The best order of 5 unequal ions in a quartic well

5 classical particles move on the x axis: 2 of kind A (charge q = 2, trap energy 0.5x⁴), 2 of kind B (charge q = 3, trap energy 0.75x⁴) and 1 of kind C (charge q = 9, trap energy 2.25x⁴). A pair at distance r adds qq′/r. Find the order in the ground state, and enclose its energy E₀.

Bounds, including the cost of other orders, are rounded outwards (lower ones down, upper ones up), and the closest rival's energy down and its slack up. Percentages come from the printed bounds.

In a fixed order each pair energy is convex in x′ − x, so it lies above its tangent at trial positions, a constant force qq′/r². The particles then decouple. With G the net force on one from the others, minimizing qx⁴/4 − Gx gives E ≥ E_trial − Σ [qx⁴/4 − Gx + ¾(G⁴/q)^(1/3)] for that whole order. Take BBAAC at −1.913, −1.129, −0.411, 0.255, 1.414. For each later particle, a row gives the distance, the pair energy and the force on that particle.
B₁ | 0.784, 11.47959, 14.6423 | 1.502, 3.99467, 2.6596 | 2.168, 2.76753, 1.2765 | 3.327, 8.11542, 2.4393
B₂ | 0.718, 8.35655, 11.6386 | 1.384, 4.33526, 3.1324 | 2.543, 10.61738, 4.1751
A₃ | 0.666, 6.00601, 9.018 | 1.825, 9.86301, 5.4044
A₄ | 1.159, 15.53063, 13.4
particle | G | qx³ | slack
B₁ | −21.0177 | −21.0023 | 3.62×10⁻⁶
B₂ | −4.3038 | −4.3172 | 7.84×10⁻⁶
A₃ | −0.1242 | −0.1389 | 0.000109
A₄ | 0.0269 | 0.0332 | 5.26×10⁻⁵
C₅ | 25.4188 | 25.4443 | 6.03×10⁻⁶
The rows' pair energies sum to 26.35721 + 23.30919 + 15.86902 + 15.53063, and the trap adds 20.27381. The minimum for BBAAC is therefore in [101.33968, 101.33987].

trial for BBAAC | lower | upper | gap/E₀
equal spacing 0.8 from −2, matched to the equilibrium | 60 | 106 | 45%
equilibrium rounded to 0.1 | 97.3 | 101.5 | 4.1%
equilibrium rounded to 0.01 | 101.284 | 101.342 | 0.057%
equilibrium rounded to 0.001 | 101.33968 | 101.33987 | 0.00019%

The closest rival, ABBAC, taken at −2.051, −1.353, −0.546, 0.233, 1.408, has the unbalanced forces 0.02, −0.001, −0.002, −0.024, 0.034, so it can't go below its energy less its slack, 101.3636 − 0.0013 = 101.3623. Certifying all 16 orders (up to reflection) at their equilibria, in interval arithmetic, took 0.02 s.
rank | order | spacings | E, at least
1 | BBAAC | 0.78, 0.72, 0.67, 1.16 | 101.33985
2 | ABBAC | 0.70, 0.81, 0.78, 1.18 | 101.3636
3 | BABAC | 0.69, 0.70, 0.77, 1.17 | 101.551
4 | ABABC | 0.70, 0.70, 0.76, 1.30 | 101.632
5 | BAABC | 0.68, 0.61, 0.75, 1.29 | 101.855
6 | AABBC | 0.60, 0.69, 0.87, 1.31 | 101.869
7 | ACABB | 1.10, 1.23, 0.77, 0.81 | 102.52
8 | ABBCA | 0.71, 0.85, 1.38, 1.10 | 102.75
9 | ACBAB | 1.10, 1.37, 0.74, 0.71 | 102.88
10 | ABACB | 0.72, 0.75, 1.23, 1.22 | 103.68
11 | BAACB | 0.71, 0.65, 1.22, 1.21 | 103.82
12 | AABCB | 0.62, 0.72, 1.37, 1.22 | 104.06
13 | AACBB | 0.63, 1.12, 1.35, 0.83 | 104.80
14 | ABCBA | 0.73, 1.30, 1.30, 0.73 | 105.02
15 | ABCAB | 0.72, 1.29, 1.17, 0.73 | 105.02
16 | BACAB | 0.72, 1.17, 1.17, 0.72 | 105.03
The first equilibrium's energy is at most 101.33986. So 101.33985 ≤ E₀ ≤ 101.33986, and the ground state is BBAAC. Any inequivalent order costs at least 0.023 more, about 0.023% of E₀.